CH⁶⁺ at a bond length of 5, lowest δ state: bounding the mean inverse distance from the nucleus of charge 1 from both sides by a moment bootstrap

An electron moves around two fixed nuclei on the z axis: A, of charge 6, at z = −2.5, and B, of charge 1, at z = 2.5. Its distances are a from A and b from B. E is the lowest level with angular momentum 2 about the z axis. In atomic units, without the constant Coulomb energy between A and B,
  H = −∇²/2 + V, with V = −6/a − 1/b.
Take it as known from a trial state that E ≤ −2.19298. The trial state's other means are not bounds, however. The task is to bound the mean inverse distance from the nucleus of charge 1 in the exact state, without a basis set.

The configurations are |a − b| ≤ 5 ≤ a + b. Let c = (a² + b² − 25)/(2ab), the cosine of the angle between the directions to A and B. The lowest state is unique and has no nodes beyond those that its symmetry forces, so it is χ times a function of a and b, where χ = (x + iy)². As ∇²χ = 0, ∇²(χf) = χΔf, where Δf = ∇²f + 2∇χ·∇f/χ. Then
  |∇a|² = 1, |∇b|² = 1, ∇a·∇b = c, Δa = 6/a, Δb = 6/b.
The quantity to bound is the mean of O = 1/b. In the trial state, which comes from a large variational calculation, this mean is about 0.1937 (computed).

Let ψ be the lowest state, ⟨X⟩ the mean of X with weight |ψ|², and g = ∇ ln(ψ/χ). For any function f, ⟨f(H − E)⟩ = 0, which after integrating by parts reads
  ⟨f|g|²/2 + f(V − E) − Δf/4⟩ = 0.
For any vector field Y, integrating by parts gives
  ⟨Y·g + div Y/2⟩ = 0,
where div includes the weight |χ|², so that div(h∇v) = ∇h·∇v + hΔv. Here Y and ∇f must stay bounded near the charges, have no jumps, and grow at most like a power, so that no boundary term is left. The bootstrap keeps a few of these identities, forgets that they come from a wave function, and allows any probability distribution of the configuration and of g that satisfies them. The bound is the most extreme mean of any allowed distribution. An identity that this distribution already satisfies can't improve it alone. One that it violates may not either, if other distributions tie with it. To prove a bound, add the identities with multipliers, so that f and Y become sums. Completing the square in g gives
  ⟨f(V − E) − Δf/4 + div Y/2 − |Y|²/(2f)⟩ ≤ 0, provided that f ≥ 0.
As f ≥ 0, this stays true with E raised to −2.19298. Call the function in these brackets U. Then if O + U ≥ C everywhere, ⟨O⟩ ≥ C, and if O − U ≤ C everywhere, ⟨O⟩ ≤ C. “Proved” means that this was verified rigorously for all configurations by Bernstein subdivision. Proved bounds are rounded outwards. Limits are for ε → 0⁺, and a vanishing probability can still add to a mean that is large there. The distributions are rounded, so they meet even the kept identities only to within about 3% of their terms.

Each round scans a list of 27 simple identities for single additions, taking each f with its matching Y. It also looks for groups, by adding all the identities up to some degree and, if they gain, dropping the least useful in turn. It sets aside additions that gain too little, are numerically doubtful, or would bring more than 6 new identities or 14 in all. Of the rest it keeps the one with the largest estimate of ln(old gap/new gap)/(n + 1), even if another has a better bound. Here n is the number of identities added, and the gap is to the trial state's mean of O. Any other additions shown are picked afterwards, and only if their bounds are worse and don't nearly tie. The tests on the distributions also come afterwards, and play no part in the choice.

First the lower bound. Start with (1), (2) and (3):
  (1) f = 1: ⟨|g|²⟩/2 − 6⟨1/a⟩ − ⟨1/b⟩ − E = 0.
  (2) Y = ∇a: ⟨∇a·g⟩ + 3⟨1/a⟩ = 0.
  (3) Y = ∇b: ⟨∇b·g⟩ + 3⟨1/b⟩ = 0.
With f = 1 and Y = 2∇a, ⟨O⟩ ≥ 0.19298 is proved.
The allowed distribution with the smallest ⟨O⟩ is about this one (computed), which no wave function has:
  probability 0.645 at a = 2, b = 7 (on the axis, on the side of A), with g = −2∇a
  probability 0.34 at a = 1, b = 4 (between A and B, on the side of A), with g = −2∇a
  probability 0.015 at a = 4, b = 1 (between A and B, on the side of B), with g = −2∇a

Round 1. Some of the candidate identities, tested on this distribution with E = −2.19298:
  (4) f = a²: ⟨a²|g|²⟩/2 − 7/2 − ⟨a²/b⟩ − 6⟨a⟩ − E⟨a²⟩ = 0.
    Here the left side is 6.3 − 3.5 − 0.7 − 10.1 + 6.9 ≈ −1.1.
  (5) Y = a²∇a: ⟨a²∇a·g⟩ + 4⟨a⟩ = 0.
    Here the left side is −6.32 + 6.76 ≈ 0.44.
  (6) Y = a²∇b: ⟨a²∇b·g⟩ + 3⟨a²/b⟩ + ⟨ac⟩ = 0.
    Here the left side is −4.00 + 2.08 + 0.89 ≈ −1.03.
  (7) f = b: ⟨b|g|²⟩/2 − 3⟨1/b⟩/2 − 1 − 6⟨b/a⟩ − E⟨b⟩ = 0.
    Here the left side is 11.8 − 0.3 − 1.0 − 21.7 + 12.9 ≈ 1.7.
  (8) Y = b∇a: ⟨b∇a·g⟩ + 3⟨b/a⟩ + ⟨c⟩/2 = 0.
    Here the left side is −11.8 + 10.9 + 0.1 ≈ −0.8.
  (9) Y = b∇b: ⟨b∇b·g⟩ + 7/2 = 0.
    Here the left side is −6.28 + 3.50 ≈ −2.78.
  (10) f = a: ⟨a|g|²⟩/2 − 3⟨1/a⟩/2 − 6 − ⟨a/b⟩ − E⟨a⟩ = 0.
    Here the left side is 3.38 − 1.00 − 6.00 − 0.33 + 3.71 ≈ −0.24.
  (11) Y = a∇a: ⟨a∇a·g⟩ + 7/2 = 0.
    Here the left side is −3.38 + 3.50 ≈ 0.12.
  (12) Y = a∇b: ⟨a∇b·g⟩ + 3⟨a/b⟩ + ⟨c⟩/2 = 0.
    Here the left side is −1.78 + 0.99 + 0.15 ≈ −0.64.
  (13) f = ab: ⟨ab|g|²⟩/2 − 3⟨a/b⟩/2 − 3⟨b/a⟩/2 − ⟨a⟩ − 6⟨b⟩ − ⟨c⟩/2 − E⟨ab⟩ = 0.
    Here the left side is 20.9 − 0.5 − 5.4 − 1.7 − 35.3 − 0.1 + 22.9 ≈ 0.8.
  (14) Y = ab∇a: ⟨ab∇a·g⟩ + 7⟨b⟩/2 + ⟨ac⟩/2 = 0.
    Here the left side is −20.9 + 20.6 + 0.4 ≈ 0.1.
  (15) Y = ab∇b: ⟨ab∇b·g⟩ + 7⟨a⟩/2 + ⟨bc⟩/2 = 0.
    Here the left side is −15.2 + 5.9 + 1.6 ≈ −7.7.
Adding identities to those kept so far would give (computed):
  (4), (5) and (6): no gain (meaning under about 1% of what is left to gain)
  (10), (11) and (12): no gain
  (7), (8), (9) and (11): ⟨O⟩ ≥ 0.19352
  (13), (14) and (15): no gain
Keep (7), (8), (9) and (11). Leaving one of them out would give, for example (computed):
  (7), (8) and (9) alone: ⟨O⟩ ≥ 0.19308
  (7), (8) and (11) alone: ⟨O⟩ ≥ 0.19326
With f = 0.97625 + 0.0651b and Y = (1.9236 − 0.0009a + 0.136b)∇a + (0.0384 + 0.0008b)∇b, ⟨O⟩ ≥ 0.193514 is proved.
The allowed distribution with the smallest ⟨O⟩ is about this one (computed), which no wave function has:
  probability 0.747 at a = 1.63, b = 5.03 (on the side of A), with g = −2∇a − 0.033∇b
  probability 0.17 at a = 1.7, b = 6.7 (on the axis, on the side of A), with g = −2.01∇a − 0.031∇b
  probability 0.06 at a = 0.55, b = 4.45 (between A and B, on the side of A), with g = −2∇a − 0.033∇b
  probability 0.023 at a = 8.6, b = 3.6 (on the axis, on the side of B), with g = −1.99∇a − 0.034∇b

Round 2. Some of the candidate identities, tested on this distribution with E = −2.19298:
  (4) as above.
    Here the left side is 8.5 − 3.5 − 0.9 − 10.4 + 9.2 ≈ 2.9.
  (5) as above.
    Here the left side is −8.46 + 6.95 ≈ −1.51.
  (6) as above.
    Here the left side is −5.19 + 2.83 + 0.67 ≈ −1.69.
  (16) f = b²: ⟨b²|g|²⟩/2 − 7/2 − 6⟨b²/a⟩ − ⟨b⟩ − E⟨b²⟩ = 0.
    Here the left side is 57 − 4 − 110 − 5 + 61 ≈ −1.
  (17) Y = b²∇b: ⟨b²∇b·g⟩ + 4⟨b⟩ = 0.
    Here the left side is −21.3 + 21.0 ≈ −0.3.
  (12) as above.
    Here the left side is −1.40 + 1.04 + 0.13 ≈ −0.23.
  (18) Y = b²∇a: ⟨b²∇a·g⟩ + 3⟨b²/a⟩ + ⟨bc⟩ = 0.
    Here the left side is −56.4 + 54.8 + 1.6 ≈ 0.0.
Adding identities to those kept so far would give (computed):
  (4), (5) and (6): ⟨O⟩ ≥ 0.193531
  (12): ⟨O⟩ ≥ 0.193536
  (16), (17) and (18): ⟨O⟩ ≥ 0.193616
Keep (16), (17) and (18). Leaving one of them out would give, for example (computed):
  (16) and (17) alone: ⟨O⟩ ≥ 0.193529
  (16) and (18) alone: ⟨O⟩ ≥ 0.193610
With f = 0.998589 + 0.025772b + 0.00429b² and Y = (1.9859 − 0.00065a + 0.0517b + 0.009b²)∇a + (0.01295 + 0.0059b − 0.00002b²)∇b, ⟨O⟩ ≥ 0.193614 is proved.

Round 3. Adding identities to those kept so far would give (computed):
  (15): no gain
  (12): no gain
  (10): ⟨O⟩ ≥ 0.193627
Keep (10). With f = 1.048099 − 0.007a + 0.07321b + 0.00008b² and Y = (2.0538 − 0.0151a + 0.1545b + 0.0001b²)∇a + (0.04368 + 0.0017b − 0.00008b²)∇b, ⟨O⟩ ≥ 0.193624 is proved.
One more round was tried, but did not end in a better proved bound.

Now the upper bound. Start with (1), (2) and (3).
With f = 0.3 and Y = 0.6∇a + 0.44∇b, ⟨O⟩ ≤ 1.15 is proved.
The allowed distribution with the largest ⟨O⟩ is about this one (computed), which no wave function has:
  probability 1 at a = 2, b = 7 (on the axis, on the side of A), with g = −2∇a − 1.47∇b
  probability 0.98ε at a = 5 + ε, b = ε (at B), with g = −2∇a − 1.47∇b
  probability 0.62ε at a = ε, b = 5 + ε (at A), with g = −2∇a − 1.47∇b

Round 1. Some of the candidate identities, tested on this distribution with E = −2.19298:
  (4) as above.
    Here the left side is 24.1 − 3.5 − 25.1 − 12.0 + 8.8 ≈ −7.7.
  (5) as above.
    Here the left side is −13.9 + 8.0 ≈ −5.9.
  (6) as above.
    Here the left side is −13.9 + 75.2 + 2.0 ≈ 63.3.
  (7) as above.
    Here the left side is 42.1 − 1.7 − 1.0 − 39.6 + 15.4 ≈ 15.2.
  (8) as above.
    Here the left side is −24.3 + 19.8 + 0.5 ≈ −4.0.
  (9) as above.
    Here the left side is −24.3 + 3.5 ≈ −20.8.
  (10) as above.
    Here the left side is 12.0 − 1.7 − 6.0 − 5.2 + 4.4 ≈ 3.5.
  (11) as above.
    Here the left side is −6.94 + 3.50 ≈ −3.44.
  (12) as above.
    Here the left side is −6.9 + 15.6 + 0.5 ≈ 9.2.
Adding identities to those kept so far would give (computed):
  (4), (5) and (6): ⟨O⟩ ≤ 0.23
  (7), (8) and (9): ⟨O⟩ ≤ 0.30
  (10), (11) and (12): ⟨O⟩ ≤ 0.28
Keep (4), (5) and (6). Leaving one of them out would give, for example (computed):
  (4) and (5) alone: no gain
With f = 0.226 + 0.0036a² and Y = (0.46 − 0.01a²)∇a + (0.015 + 0.017a²)∇b, ⟨O⟩ ≤ 0.231 is proved.
The allowed distribution with the largest ⟨O⟩ is about this one (computed), which no wave function has:
  probability 0.631 at a = 1.86, b = 6.86 (on the axis, on the side of A), with g = −1.78∇a − 0.31∇b
  probability 0.36 at a = 1.15, b = 3.85 (between A and B, on the side of A), with g = −1.94∇a − 0.16∇b
  probability 0.005 at a = 12, b = 13 (on the side of A), with g = 1.32∇a − 3.31∇b
  probability 0.004 at a = 4.9, b = 0.1 (between A and B, on the side of B), with g = −0.704∇a − 1.35∇b

Round 2. Some of the candidate identities, tested on this distribution with E = −2.19298:
  (8) as above.
    Here the left side is −11.6 + 10.6 + 0.1 ≈ −0.9.
  (9) as above.
    Here the left side is −6.72 + 3.50 ≈ −3.22.
  (11) as above.
    Here the left side is −3.28 + 3.50 ≈ 0.22.
  (19) f = a²b: ⟨a²b|g|²⟩/2 − 3⟨a²/b⟩/2 − 7⟨b⟩/2 − ⟨a²⟩ − 6⟨ab⟩ − ⟨ac⟩ − E⟨a²b⟩ = 0.
    Here the left side is 57.3 − 2.2 − 20.2 − 3.5 − 62.6 − 0.8 + 57.4 ≈ 25.4.
  (20) Y = a²b∇b: ⟨a²b∇b·g⟩ + 7⟨a²⟩/2 + ⟨abc⟩ = 0.
    Here the left side is −47.6 + 12.2 + 7.2 ≈ −28.2.
  (21) Y = a²b∇a: ⟨a²b∇a·g⟩ + 4⟨ab⟩ + ⟨a²c⟩/2 = 0.
    Here the left side is −50.8 + 41.7 + 1.1 ≈ −8.0.
Adding identities to those kept so far would give (computed):
  (8): ⟨O⟩ ≤ 0.223
  (9): ⟨O⟩ ≤ 0.217
  (11): ⟨O⟩ ≤ 0.229
  (19), (20) and (21): ⟨O⟩ ≤ 0.204
Keep (19), (20) and (21). Leaving one of them out would give, for example (computed):
  (19) and (20) alone: ⟨O⟩ ≤ 0.219
  (19) and (21) alone: ⟨O⟩ ≤ 0.224
With f = 0.423 − 0.0012a² + 0.00027a²b and Y = (0.86 − 0.022a² + 0.003a²b)∇a + (0.031 + 0.023a² − 0.003a²b)∇b, ⟨O⟩ ≤ 0.2049 is proved.
The allowed distribution with the largest ⟨O⟩ is about this one (computed), which no wave function has:
  probability 0.5976 at a = 1.76, b = 4.72 (on the side of A), with g = −1.97∇a − 0.14∇b
  probability 0.31 at a = 1.12, b = 6.12 (on the axis, on the side of A), with g = −2.02∇a − 0.087∇b
  probability 0.083 at a = 1.65, b = 3.35 (between A and B, on the side of A), with g = −1.96∇a − 0.16∇b
  probability 0.009 at a = 8.7, b = 4.5 (on the side of B), with g = −0.51∇a − 1.77∇b
  probability 0.0004 at a = 14.7, b = 14.3 (on the side of B), with g = −5.39∇a + 4.28∇b

Round 3. Some of the candidate identities, tested on this distribution with E = −2.19298:
  (12) as above.
    Here the left side is −0.86 + 1.01 + 0.12 ≈ 0.27.
  (8) as above.
    Here the left side is −10.2 + 10.4 + 0.1 ≈ 0.3.
  (18) as above.
    Here the left side is −52.9 + 55.6 + 1.7 ≈ 4.4.
Adding identities to those kept so far would give (computed):
  (12): ⟨O⟩ ≤ 0.1980
  (8): ⟨O⟩ ≤ 0.1984
  (18): ⟨O⟩ ≤ 0.1965
Keep (18). With f = 1.007498 − 0.00959a² + 0.00337a²b and Y = (1.915 − 0.037a² + 0.004b² + 0.01a²b)∇a + (0.068 + 0.023a² − 0.0042a²b)∇b, ⟨O⟩ ≤ 0.1967 is proved.
The allowed distribution with the largest ⟨O⟩ is about this one (computed), which no wave function has:
  probability 0.756 at a = 1.46, b = 5.27 (on the side of A), with g = −2.01∇a − 0.068∇b
  probability 0.17 at a = 2.96, b = 5.91 (on the side of A), with g = −2.05∇a − 0.047∇b
  probability 0.071 at a = 1.9, b = 3.1 (between A and B, on the side of A), with g = −1.91∇a − 0.1∇b
  probability 0.003 at a = 0.05, b = 4.95 (between A and B, on the side of A), with g = −2∇a − 0.067∇b

Round 4. Some of the candidate identities, tested on this distribution with E = −2.19298:
  (7) as above.
    Here the left side is 10.8 − 0.3 − 1.0 − 20.9 + 11.5 ≈ 0.1.
  (12) as above.
    Here the left side is −1.11 + 1.01 + 0.13 ≈ 0.03.
  (8) as above.
    Here the left side is −10.6 + 10.4 + 0.1 ≈ −0.1.
  (9) as above.
    Here the left side is −3.54 + 3.50 ≈ −0.04.
Adding identities to those kept so far would give (computed):
  (7), (8) and (12): ⟨O⟩ ≤ 0.19482
  (9): no gain
  (7), (8) and (9): ⟨O⟩ ≤ 0.19565
Keep (7), (8) and (12). Leaving one of them out would give, for example (computed):
  (7) and (12) alone: ⟨O⟩ ≤ 0.19571
  (7) and (8) alone: ⟨O⟩ ≤ 0.19565
With f = 1.0928 − 0.077b − 0.019129a² + 0.00375a²b and Y = (2.324 − 0.21b − 0.06a² + 0.0057b² + 0.011a²b)∇a + (−0.0333 + 0.04a + 0.0153a² − 0.0032a²b)∇b, ⟨O⟩ ≤ 0.19487 is proved.

Together, 0.193624 ≤ ⟨O⟩ ≤ 0.19487.